Intermediate Hamiltonians for a hypernuclear Woods–Saxon well

In the continuum in three dimensions, H = −18∇² + V(r), in MeV and fm, with V(r) = −28/(1 + e^((r − 2.5)/0.625)). Bound the lowest level E with ℓ = 0 and with ℓ = 1, by splitting off a solvable Coulomb Hamiltonian H₀ and projecting the rest on N functions. Errors, in brackets, are relative to the binding energy.

Bounds are rounded outwards (lower ones down, upper ones up), and the Sturmians' κ and Z in the safe direction. Errors come from the printed numbers.

Write H = H₀ + W with W > 0. By Cauchy–Schwarz, W ≥ Σ|i⟩(B⁻¹)ᵢⱼ⟨j| for any N functions, where Bᵢⱼ = ⟨i|1/W|j⟩. Bazley takes H₀'s lowest eigenstates, so the levels are bounded below by those of an N×N matrix, but capped at the first level of H₀ that is left out. Ritz's upper bound uses ⟨i|W|j⟩ in place of B⁻¹. Integrals and eigenvalues are enclosed in interval arithmetic, and errors are measured from the middle of a validated node count's interval. The tables give that matrix's lowest eigenvalue, the cap, and the resulting bounds.

For ℓ = 0, −9.77221 < E < −9.77220. The base potential −41/r leaves W = 41/r − 28/(1 + e^(1.6r − 4)). H₀'s levels begin −1681/72, −1681/288 and −1681/648, and its first two reduced radial functions are r e^(−41r/36) and (1 − 41r/72)r e^(−41r/72). In the first, ⟨1/W⟩ ≈ 0.213719, whose inverse 4.67904 replaces ⟨W⟩ ≈ 23.7068. For N = 2, with normalized functions, B ≈ [[0.2137190, −0.03875122], [−0.03875122, 0.1591433]] and B⁻¹ ≈ [[4.89517, 1.19197], [1.19197, 6.57389]].
N | matrix's lowest | cap | lower | Ritz
1 | −18.668 | −1681/288 | −18.67 (91%) | 0.4 (104%)
2 | −18.526 | −1681/648 | −18.53 (90%) | −4.90 (50%)
3 | −18.472 | −1681/1152 | −18.48 (89%) | −5.30 (46%)
4 | −18.448 | −1681/1800 | −18.45 (89%) | −5.44 (44%)
6 | −18.427 | −1681/3528 | −18.43 (89%) | −5.56 (43%)

The deeper base −180/r, tuned for N = 6, has the levels −450, −112.5 and −50. In its lowest state, ⟨1/W⟩ ≈ 0.001774053, whose inverse 563.681 replaces ⟨W⟩ ≈ 872.837. For N = 2, with normalized functions, B ≈ [[0.001774053, −0.0007297129], [−0.0007297129, 0.008062178]] and B⁻¹ ≈ [[585.478, 52.9920], [52.9920, 128.832]].
N | matrix's lowest | cap | lower | Ritz
1 | 113.7 | −112.5 | −113 (1060%) | 423 (4430%)
2 | −3.826 | −50 | −50.0 (412%) | 3.7 (138%)
3 | −10.044 | −225/8 | −28.2 (189%) | −9.56 (2.2%)
4 | −10.048 | −18 | −18.00 (84%) | −9.56 (2.2%)
6 | −10.050 | −450/49 | −10.05 (2.8%) | −9.58 (2.0%)
The cap sets the lower bound on E at N = 1, 2, 3 and 4.

Bound Coulomb states are not complete, but the Sturmians Sₙ, which are r e^(−κr) times Laguerre polynomials orthonormal in the weight 1/r, are. With a base −Z/r, they make H₀ + 18κ² diagonal, with entries 36κ(n + 1) − Z for n = 0, 1, …. Projecting W on Sₙ/r then proves E ≥ −18κ² if that diagonal plus B⁻¹ is positive, and no omitted entry is negative. Any Z ≥ 39 keeps W positive, and Z is taken about as large as the omitted entries allow. The Ritz column uses its own κ, at which −18κ² is its result. For N = 1, κ = 0.775 and Z = 55 give the entries −27.1 and 0.8, and B⁻¹ ≈ 27.1390 lifts the first to 0.039. For N = 2, κ = 0.7428 and Z = 80 give the entries −53.2592, −26.5184 and 0.2224. Then B ≈ [[0.018673788, −0.0014754922], [−0.0014754922, 0.016157708]], and the sum [[0.681000, 4.92572], [4.92572, 35.8214]] has determinant 0.13.
N | κ | Z | lower | Sturmian Ritz | time
1 | 0.775 | 55 | −10.82 (11%) | −8.54 (13%) | 80 ms
2 | 0.7428 | 80 | −9.94 (1.7%) | −8.71 (11%) | 0.2 s
3 | 0.7388 | 106 | −9.825 (0.54%) | −9.56 (2.2%) | 0.4 s
4 | 0.7378 | 132 | −9.799 (0.27%) | −9.716 (0.58%) | 0.5 s
6 | 0.73696 | 185 | −9.7760 (0.039%) | −9.739 (0.34%) | 0.9 s
From below, two Sturmians beat the best result with six bound states.

For ℓ = 1, −0.05920 < E < −0.05919. With the base −41/r, H₀'s levels begin −1681/288, −1681/648 and −1681/1152, and its first two reduced radial functions are r²e^(−41r/72) and (1 − 41r/216)r²e^(−41r/108). In the first, ⟨1/W⟩ ≈ 0.223473, whose inverse 4.47481 replaces ⟨W⟩ ≈ 6.05537. For N = 2, with normalized functions, B ≈ [[0.223473, 0.0196324], [0.0196324, 0.296999]] and B⁻¹ ≈ [[4.50095, −0.297524], [−0.297524, 3.38668]].
N | matrix's lowest | cap | lower | Ritz
1 | −1.362 | −1681/648 | −2.60 (4290%) | 0.219 (470%)
2 | −1.377 | −1681/1152 | −1.46 (2370%) | 0.198 (434%)
3 | −1.377 | −1681/1800 | −1.38 (2230%) | 0.115 (294%)
4 | −1.376 | −1681/2592 | −1.38 (2230%) | 0.104 (276%)
6 | −1.374 | −1681/4608 | −1.38 (2230%) | 0.0357 (160%)
The cap sets the lower bound on E at N = 1 and 2.

The deeper base −51/r, tuned for N = 6, has the levels −289/32, −289/72 and −289/128. In its lowest state, ⟨1/W⟩ ≈ 0.1181924, whose inverse 8.46078 replaces ⟨W⟩ ≈ 9.34148. For N = 2, with normalized functions, B ≈ [[0.1181924, −0.004736823], [−0.004736823, 0.1822975]] and B⁻¹ ≈ [[8.46960, 0.220074], [0.220074, 5.49126]].
N | matrix's lowest | cap | lower | Ritz
1 | −0.5705 | −289/72 | −4.02 (6690%) | 0.311 (625%)
2 | −0.5851 | −289/128 | −2.26 (3720%) | 0.136 (330%)
3 | −0.5880 | −1.445 | −1.45 (2350%) | 0.090 (252%)
4 | −0.5882 | −289/288 | −1.004 (1600%) | 0.082 (239%)
6 | −0.5882 | −289/512 | −0.589 (895%) | 0.051 (186%)
The cap sets the lower bound on E at N = 1, 2, 3 and 4.

With Sturmians, the entries are 36κ(n + 2) − Z. For N = 1, κ = 0.38 and Z = 41 give the entries −13.64 and 0.04, and B⁻¹ ≈ 15.9244 lifts the first to 2.3. For N = 2, κ = 0.298 and Z = 42.3 give the entries −20.844, −10.116 and 0.612. Then B ≈ [[0.03941431, 0.02031963], [0.02031963, 0.05054886]], and the sum [[11.1599, −12.8649], [−12.8649, 14.8383]] has determinant 0.088.
N | κ | Z | lower | Sturmian Ritz | time
1 | 0.38 | 41 | −2.60 (4290%) | none found | 0.1 s
2 | 0.298 | 42.3 | −1.60 (2600%) | none found | 0.2 s
3 | 0.252 | 44.6 | −1.15 (1840%) | none found | 0.3 s
4 | 0.219 | 46.9 | −0.864 (1360%) | none found | 0.4 s
6 | 0.181 | 51 | −0.590 (897%) | none found | 1.0 s
From below, these Sturmians don't beat the best result with six bound states.